Lattice gas on the square-octagon lattice, with a hard core, V₂ and V₄

The infinite square-octagon lattice consists of the integer points (x, y) with exactly one coordinate divisible by 3, with metric R² = x² + y². Each site has an occupation n = 0 or 1, and H = Σ V nᵢnⱼ, counting each pair once, with couplings labelled by symmetry class. No two particles may form a pair of class 1.

class | R² | example | pairs per site
1 | 1 | (1,0) to (2,0) | 1/2
2 | 2 | (1,0) to (0,1) | 1
4 | 5 | (2,0) to (0,1) | 2

Bound the least energy per site E₀ at each density θ from 0 to close packing, for (V₂, V₄) = (5, 4), (3, 1) and (2, 1).

With spatial averages θ = ⟨n⟩ and P = ⟨nᵢnⱼ⟩, the energy per site is E = V₂P₂ + 2V₄P₄. An inequality that holds in every state of a small cluster can be averaged over all the cluster's symmetry images. That makes it a linear constraint on these moments in any configuration, periodic or not. Below, a, b, c, … are the values on a cluster's sites, in order, and brackets give the classes of their pairs. Coexisting domains of two structures attain the chord between their points (θ, E). Kanamori's method proves a chord to be E₀ by writing E minus the chord as a sum of nonnegative terms.

For (5, 4), E = 5P₂ + 8P₄. A search of periodic cells suggests these structures, with moments (θ, P₂, P₄):
I: the empty lattice; (0, 0, 0); E = 0
II: particles only where x ≡ 1 mod 3 (4-site cell); (1/4, 0, 0); E = 0
III: particles only where 2x + 3y ≡ 0, 2 mod 6 (8-site cell); (3/8, 0, 1/8); E = 1
IV: particles only where x + y ≡ 0 mod 2 (8-site cell); (1/2, 1/2, 0); E = 5/2

Chord I–II is exact, as E = 5P₂ + 8P₄ ≥ 0.
On the 6-site cluster a (1,0), b (2,0), c (0,1), d (3,1), e (0,2), f (3,2), add these lines, whose means follow the arrows:
  −(a + b + c + d) → −4θ
  ac + bd → 2P₂
  ad + ae + bc + bf → 4P₄
  cd − ef → 0, in a further class 6′, with R² = 9
Over 27 allowed states the least sum is −1, so L₁ = 1 − 4θ + 2P₂ + 4P₄ ≥ 0.
Chord II–III is exact, as E − (8θ − 2) = 2L₁ + P₂ ≥ 0.
On the triangle a (1,0), b (2,0), c (0,1) [ab excluded; ac in class 2; bc in 4], the integer N = a+b+c has ⟨N⟩ = 3θ and ⟨N²⟩ = 3θ + 2P₂ + 2P₄, so (N−1)(N−2) ≥ 0 gives L₂ = 1 − 3θ + P₂ + P₄ ≥ 0.
Chord III–IV is exact, as E − (12θ − 7/2) = (3/2)L₁ + 2L₂ ≥ 0.
On (1,0), (2,0) [excluded], L₃ = ⟨(1−a)(1−b)⟩ = 1 − 2θ ≥ 0.
Also 1/2 − θ = (1/2)L₃, so IV is close-packed.

So at chemical potential μ the ground state has θ = 1/4 for 0 < μ < 8 and θ = 3/8 for 8 < μ < 12. A linear program at fixed θ also bounds E₀, starting from the range that the one-site moment leaves each term alone (Fréchet's inequalities). The table gives its bound at the θ of II, III and IV as larger clusters are admitted, and the worst gap there, relative to |E| = 5/2 of IV.

θ | 1/4 | 3/8 | 1/2 | gap
each term alone (Fréchet) | 0 | 0 | 0 | 100%
plus L on ≤ 2 sites | 0 | 0 | 0 | 100%
plus L on ≤ 3 sites | 0 | 5/8 | 5/2 | 15%
plus L on ≤ 6 sites | 0 | 1 | 5/2 | 0

For (3, 1), E = 3P₂ + 2P₄. The candidates are:
I: θ = 0, E = 0
II: θ = 1/4, E = 0
III: θ = 3/8, E = 1/4
V: particles only where 3x + y ≡ 0, 1, 5 mod 6 (8-site cell); (1/2, 0, 1/2); E = 1

Chord I–II is exact, as E = 3P₂ + 2P₄ ≥ 0.
Chord II–III is exact, as E − (2θ − 1/2) = (1/2)L₁ + 2P₂ ≥ 0.
Chord III–V is exact, as E − (6θ − 2) = 2L₂ + P₂ ≥ 0.
So θ = 1/4 for 0 < μ < 2 and θ = 3/8 for 2 < μ < 6. At θ = 1/2 the linear program's bound, with Fréchet's inequalities always kept, drops from 1 to 1/2 without L₂. No other single L matters there.

For (2, 1), E = 2P₂ + 2P₄. The candidates are:
I: θ = 0, E = 0
II: θ = 1/4, E = 0
III: θ = 3/8, E = 1/4
VI: particles only where x − y ≡ 1 mod 3 (4-site cell); (1/2, 1/4, 1/4); E = 1

Chord I–II is exact, as E = 2P₂ + 2P₄ ≥ 0.
Chord II–III is exact, as E − (2θ − 1/2) = (1/2)L₁ + P₂ ≥ 0.
Chord III–VI is exact, as E − (6θ − 2) = 2L₂ ≥ 0.
So θ = 1/4 for 0 < μ < 2 and θ = 3/8 for 2 < μ < 6. At θ = 1/2 the linear program's bound drops from 1 to 1/2 without L₂. No other single L matters there.

The searches whose results were kept took 0.5 s.